A spin-1 Coulomb problem with Weyl spin–orbit coupling, in a Zeeman field

In effective atomic units, H = ½p² + 1.5S·p − ½S_z − 1/r, with spin-1 matrices S. Enclose E, the lowest level with J_z = L_z + S_z = 2, in the 3D continuum.

Bounds are rounded outwards (lower ones down, upper ones up). Gaps and percentages come from the printed numbers.

Without the attraction, H₀ has the lowest band ½p² − √((1.5p_x)² + (1.5p_y)² + (1.5p_z − 0.5)²). At its minimum the spin lies along the field, and the energy is E₀ = −1.5²/2 − 0.5 = −1.625.

Absorbing the coupling into a matrix gauge field costs at most (2.25 + 2.25)/2, so the diamagnetic inequality gives E ≥ −0.5 − 2.25 − 0.5 = −3.25. Giving 0.125p² to the attraction puts its lowest level in this sector, n = 2, at −0.125/0.25. Then the band of H₀ − 0.125p² starts at −1.5²/1.5 − 0.5 = −2. Together, E ≥ −2.5000. From above, the trial function r e^(−λr) with nℓ, m, spin = 2p, 1, +1 has ⟨H⟩ = 0.5λ² − 0.5λ − 0.5, and λ = 0.5 gives E ≤ −0.625.

To prove E ≥ ε, show that H − ε has no negative eigenvalue. For a share t of the kinetic energy, write H − ε = [t(p² + λ²)/2 − 1/r] + W. The bracket is diagonal in the Sturmians, which are Coulomb functions with the common exponent λ and ⟨1/r⟩ = 1, here times i^ℓ. Its entries are tλn − 1, with n = radial nodes + ℓ + 1, so only the first few are negative. If W ≥ 0, then W ≥ WP(PWP)⁻¹PW for any projector P (Aronszajn), and with P on a few Sturmians that leaves a finite matrix. For one function φ, with w = ⟨s, Wφ⟩ on each Sturmian s, the determinant changes sign, so that one negative eigenvalue is lifted, if ⟨φ, Wφ⟩ + Σw²/(tλn − 1) < 0. Sturmians left out of a table have w = 0.

Take t = 0.22, λ = 1.8 and ε = −2.3. Then the band of H₀ − 0.11p² starts at −1.5²/1.56 − 0.5 = −101/52. That is at least ε + tλ²/2 = −1.9436, so W ≥ 0. For the single Sturmian φ with nℓ, m, spin = 2p, 1, +1,
  Wφ = [2.808/r + 0.68 + 1.5S·p − ½S_z]φ.
The table has each operator's element between s and φ at λ = 1. By scaling, w is their sum with the weights 0.68/1.8 ≈ 0.37778, 1.5 and −0.5/1.8 ≈ −0.27778, plus 2.808 for s = φ.
s (nℓ, m, spin) | overlap | S·p | S_z | w | tλn − 1 | w²/(tλn − 1)
2p, 1, +1 | 2 | 0 | 2 | 3.008 | −0.208 | −43.50
3p, 1, +1 | −1 | 0 | −1 | −0.1000 | 0.188 | 0.05319
3d, 2, 0 | 0 | −√2 | 0 | −2.121 | 0.188 | 23.93
3d, 1, +1 | 0 | 1 | 0 | 1.500 | 0.188 | 11.97
The last column and ⟨φ, Wφ⟩ = 3.008 add up to −4.5 < 0. That lifts the bracket's only negative entry, so E ≥ −2.3.

Now P takes all Sturmians with n ≤ N. The upper bound is Rayleigh–Ritz's in the same shells, with its own λ, and both are checked in interval arithmetic.
N | functions | λ | t | lower | upper | gap/binding | seconds, given λ
2 | 1 | 1.9 | 0.21 | −2.31 | −0.6 | 5.1 | 0.009
3 | 4 | 1.8 | 0.19 | −2.20 | −1.46 | 2.2 | 0.009
4 | 10 | 2 | 0.14 | −2.09 | −1.84 | 0.74 | 0.01
6 | 31 | 2 | 0.113 | −1.996 | −1.944 | 0.15 | 0.01
8 | 64 | 2 | 0.105 | −1.9682 | −1.9596 | 0.025 | 0.02
11 | 136 | 2 | 0.1 | −1.96281 | −1.96229 | 0.0015 | 0.03
15 | 274 | 2 | 0.1 | −1.9624726 | −1.9624628 | 2.9e-5 | 0.08
21 | 571 | 2 | 0.1 | −1.962466513 | −1.962466488 | 7.4e-8 | 0.4
λ and t are only roughly tuned in each row, so a row can do worse than an earlier bound. The binding energy obeys 0.337466488 ≤ E₀ − E ≤ 0.337466513, and relative gaps use its lower end. The earlier lower bounds fall short of the best upper one by 382% (diamagnetic inequality), 159% (shared kinetic energy) and 100% (one-function projection).

Perturbation theory from −1/8 adds −0.5 at first order, and −3.375 (ℓ = 2) at second order. Its total, −4.00, is below the best lower bound by 604% of the binding energy.

Keeping only the lowest angular momenta, at N = 15 and the same λ, with t searched afresh:
max ℓ | its weight in ψ at N = 21 (uncertified) | lower | upper
1 | 0.2537 | −2.31 | −0.6
2 | 0.4111 | −2.20 | −1.52
3 | 0.2392 | −2.07 | −1.902
4 | 0.0748 | −1.998 | −1.949
5 | 0.0172 | −1.9692 | −1.9598

The best Ritz function's moments (uncertified), with the first trial's in brackets, are ⟨1/r⟩ ≈ 0.567 (0.250), ⟨r⟩ ≈ 2.11 (5.00), ⟨S·p⟩ ≈ −1.70 (0) and ⟨S_z⟩ ≈ 0.808 (1.00).

Varying the Zeeman field:
Zeeman field | E₀ | binding at least | at most
0 | −1.125 | 0.50926 | 0.50927
0.25 | −1.375 | 0.39915 | 0.39916
0.5 | −1.625 | 0.33746 | 0.33747
1 | −2.125 | 0.27096 | 0.27097
2 | −3.125 | 0.21425 | 0.21429

The sector's lowest level of H + gS_z is concave in g, and its slope is the mean ⟨S_z⟩. So the chords between lower bounds at ±g and E ≤ −1.962466488 enclose that mean.
g | lower at g | lower at −g | mean ≥ | ≤
0.1 | −1.883548833 | −2.044818933 | 0.789 | 0.824
0.01 | −1.954405076 | −1.970562035 | 0.8061 | 0.8096
0.002 | −1.960851470 | −1.964082920 | 0.80750 | 0.80822